Envelope bounds from Coulomb and oscillator tangents

(a) A particle in three dimensions has H = −∇² + V with V = 2r² + 2 ln r (ħ²/2m = 1). E(n, ℓ) is the level with n radial nodes and angular momentum ℓ. Enclose E(0, 0), E(0, 1) and E(2, 1).
(b) As in (a), with V = 8r² + 2 ln r.

Bounds are rounded outwards (lower ones down, upper ones up). Percentage gaps come from the rounded numbers as printed.

(a) Here V′ = 4r + 2/r, and
  (r²V′)′ = 12r² + 2 ≥ 0
  (V′/r)′ = −4/r³ ≤ 0
So V is convex in −1/r and concave in r². It lies above each tangent A − Z/r, with levels A − Z²/(2n + 2ℓ + 2)², and below each tangent B + ω²r², with levels B + ω(4n + 2ℓ + 3).

E(0, 0). The best Coulomb contact solves r³V′ = 2, near r = 0.707. At r = 2/3, Z = r²V′ = 68/27 and A = V + rV′ = 14/3 + 2 ln(2/3), so E ≥ 14/3 + 2 ln(2/3) − (34/27)² > 2.27. For the oscillator r³V′ = 9/2 near 0.916. At r = 1, ω² = V′/(2r) = 3 and B = V − rV′/2 = −1, so E ≤ −1 + 3√3 < 4.20.

E(0, 1). The best Coulomb contact solves r³V′ = 8, near r = 1.09. At r = 9/8, Z = r²V′ = 1017/128 and A = V + rV′ = 307/32 + 2 ln(9/8), so E ≥ 307/32 + 2 ln(9/8) − (1017/512)² > 5.88. For the oscillator r³V′ = 25/2 near 1.24. At r = 4/3, ω² = V′/(2r) = 41/16 and B = V − rV′/2 = 2 ln(4/3) − 1, so E ≤ 2 ln(4/3) − 1 + 5√(41/16) < 7.58.

E(2, 1). The best Coulomb contact solves r³V′ = 32, near r = 1.61. At r = 3/2, Z = r²V′ = 33/2 and A = V + rV′ = 31/2 + 2 ln(3/2), so E ≥ 31/2 + 2 ln(3/2) − (33/16)² > 12.05. For the oscillator r³V′ = 169/2 near 2.09. At r = 2, ω² = V′/(2r) = 9/4 and B = V − rV′/2 = 2 ln 2 − 1, so E ≤ 2 ln 2 − 1 + 13√(9/4) = 37/2 + 2 ln 2 < 19.89.

The bounds, and their gap as a share of the state's kinetic energy, are
level | lower | upper | numerical (uncertified) | kinetic energy (uncertified) | gap
E(0, 0) | 2.27 | 4.20 | 3.801 | 2.69 | 72%
E(0, 1) | 5.88 | 7.58 | 7.351 | 4.07 | 42%
E(2, 1) | 12.05 | 19.89 | 19.401 | 9.71 | 81%

(b) Here V′ = 16r + 2/r, and
  (r²V′)′ = 48r² + 2 ≥ 0
  (V′/r)′ = −4/r³ ≤ 0
So V is convex in −1/r and concave in r².

E(0, 0). The best Coulomb contact solves r³V′ = 2, near r = 0.545. At r = 1/2, Z = r²V′ = 3 and A = V + rV′ = 8 − 2 ln 2, so E ≥ 8 − 2 ln 2 − (3/2)² = 23/4 − 2 ln 2 > 4.3. For the oscillator r³V′ = 9/2 near 0.687. At r = 2/3, ω² = V′/(2r) = 41/4 and B = V − rV′/2 = 2 ln(2/3) − 1, so E ≤ 2 ln(2/3) − 1 + 3√(41/4) < 7.8.

E(0, 1). The best Coulomb contact solves r³V′ = 8, near r = 0.805. At r = 4/5, Z = r²V′ = 1224/125 and A = V + rV′ = 434/25 + 2 ln(4/5), so E ≥ 434/25 + 2 ln(4/5) − (306/125)² > 10.9. For the oscillator r³V′ = 25/2 near 0.908. At r = 7/8, ω² = V′/(2r) = 456/49 and B = V − rV′/2 = 2 ln(7/8) − 1, so E ≤ 2 ln(7/8) − 1 + 5√(456/49) < 14.0.

E(2, 1). The best Coulomb contact solves r³V′ = 32, near r = 1.16. At r = 5/4, Z = r²V′ = 135/4 and A = V + rV′ = 79/2 + 2 ln(5/4), so E ≥ 79/2 + 2 ln(5/4) − (135/32)² > 22.1. For the oscillator r³V′ = 169/2 near 1.50. At r = 3/2, ω² = V′/(2r) = 76/9 and B = V − rV′/2 = 2 ln(3/2) − 1, so E ≤ 2 ln(3/2) − 1 + 13√(76/9) < 37.6.

The bounds, and their gap as a share of the state's kinetic energy, are
level | lower | upper | numerical (uncertified) | kinetic energy (uncertified) | gap
E(0, 0) | 4.3 | 7.8 | 7.42 | 4.78 | 73%
E(0, 1) | 10.9 | 14.0 | 13.77 | 7.59 | 41%
E(2, 1) | 22.1 | 37.6 | 37.11 | 18.9 | 82%